The form factor and inner probability of a valence electron in Hellmann's pseudopotential, for l = 2

One particle moves in the 3D continuum with H = −½∇² + V, where V = −1/r + 3 exp(−r)/r. Its lowest state with angular momentum l = 2 is ψ, with energy E₀. Enclose the form factor F = ⟨sin(qr)/(qr)⟩ at q = 1/8 and the inner probability P that r < 16, using trial functions that are r² exp(−κr) times a polynomial of n terms. Bounds are rounded outwards. Widths are taken from the printed bounds; other table entries, intermediate steps and diagnostics use unrounded values.

The bound τ is rounded up, except where it multiplies another number. The table's energies E are rounded up too.

The core term is positive, so V ≥ −1/r, and the second l = 2 level is at least that Coulomb problem's, β = −1/32.

Take the radial trial function φ = (1 + r/3)g, with g = r² exp(−2r/5). Averages over the density g²r² are [rᵏ exp(−μr)] = (1024/3515625)(k + 6)!/(4/5 + μ)^(k + 7). Hφ = hg, with h = −4/(5r) + 3/25 − 2r/75 + (3/r + 1) exp(−r). The squared norm is 1 + 35/6 + 175/18 = 149/9, while [(1 + r/3)h] ≈ −8/75 − 11/75 + 7/60 − 7/9 + 0.003082939 + 0.006850975 + 0.004440447 ≈ −0.900070 and [h²] ≈ 0.0491819. So E ≈ −0.054367, which before rounding leaves the variance σ² ≈ 1.4984×10⁻⁵. By Temple and Eckart, φ's angle to ψ has tan θ ≤ τ = σ/(β − E) = 0.0038710/0.023117 ≈ 0.1675.

Expanding ⟨ψ|A|φ⟩ about either state shows that their means differ by at most τ(Δ + Δ_ψ), where Δ and Δ_ψ are the standard deviations of A in φ and ψ. For A = sin(r/8)/(r/8), φ has ⟨A⟩ ≈ 0.7133 and ⟨A²⟩ ≈ 0.53861, so Δ = 0.1726. The gap limits ψ's spread: Aψ's excited part has the energy ½⟨A′²⟩, so Δ_ψ² ≤ ⟨A′²⟩/(2(β − E)) ≤ 0.2907², as |A′| ≤ 1/16. So ⟨A⟩ ≤ 0.7133 + 0.1675×(0.1726 + 0.2907) ≈ 0.791, and likewise ⟨A⟩ ≥ 0.635.

In φ, P = 1 − 31525 exp(−64/5) ≈ 0.9130 = sin²(1.271). A projector's angle changes by at most θ ≤ 0.1660, so P lies in [0.798, 0.983].

Each row takes the round κ with the least τ, in a range set by a numerical estimate of ⟨r⟩, with round coefficients up to n = 2 and Ritz vectors beyond, all evaluated in exact rationals. The times leave out the search:
n | κ | ms | E | σ | τ | F in φ | in ψ | P in φ | in ψ
1 | 3/10 | 0.5 | −0.0541657 | 0.00730 | 0.319 | 0.6643 | [0.504, 0.824] | 0.8426 | [0.568, 0.991]
2 | 2/5 | 2 | −0.0543666 | 0.00387 | 0.168 | 0.7133 | [0.635, 0.791] | 0.9130 | [0.798, 0.983]
3 | no smaller τ found | – | – | – | – | – | – | – | –
4 | 1/2 | 2 | −0.0544159 | 0.00285 | 0.123 | 0.7080 | [0.650, 0.766] | 0.9032 | [0.819, 0.963]
6 | 1/2 | 5 | −0.0544526 | 0.000567 | 0.0245 | 0.7024 | [0.690, 0.715] | 0.8923 | [0.876, 0.908]
8 | 2/5 | 7 | −0.0544529 | 0.000220 | 0.00947 | 0.7023 | [0.6977, 0.7068] | 0.8924 | [0.886, 0.899]
12 | 3/5 | 37 | −0.0544529 | 3.04×10⁻⁵ | 0.00132 | 0.7023 | [0.7016, 0.7030] | 0.8924 | [0.8915, 0.8932]

The last intervals are 0.20% and 0.19% of their middles wide. Finite differences (uncertified) give F = 0.7023 and P = 0.8924, and the rest of the spectrum from −0.0307, so β keeps 98% of the gap. The worked φ's true tan θ is 0.045, against 0.17. For F, the true Δ_ψ is 0.187, against the last row's bound of 0.291.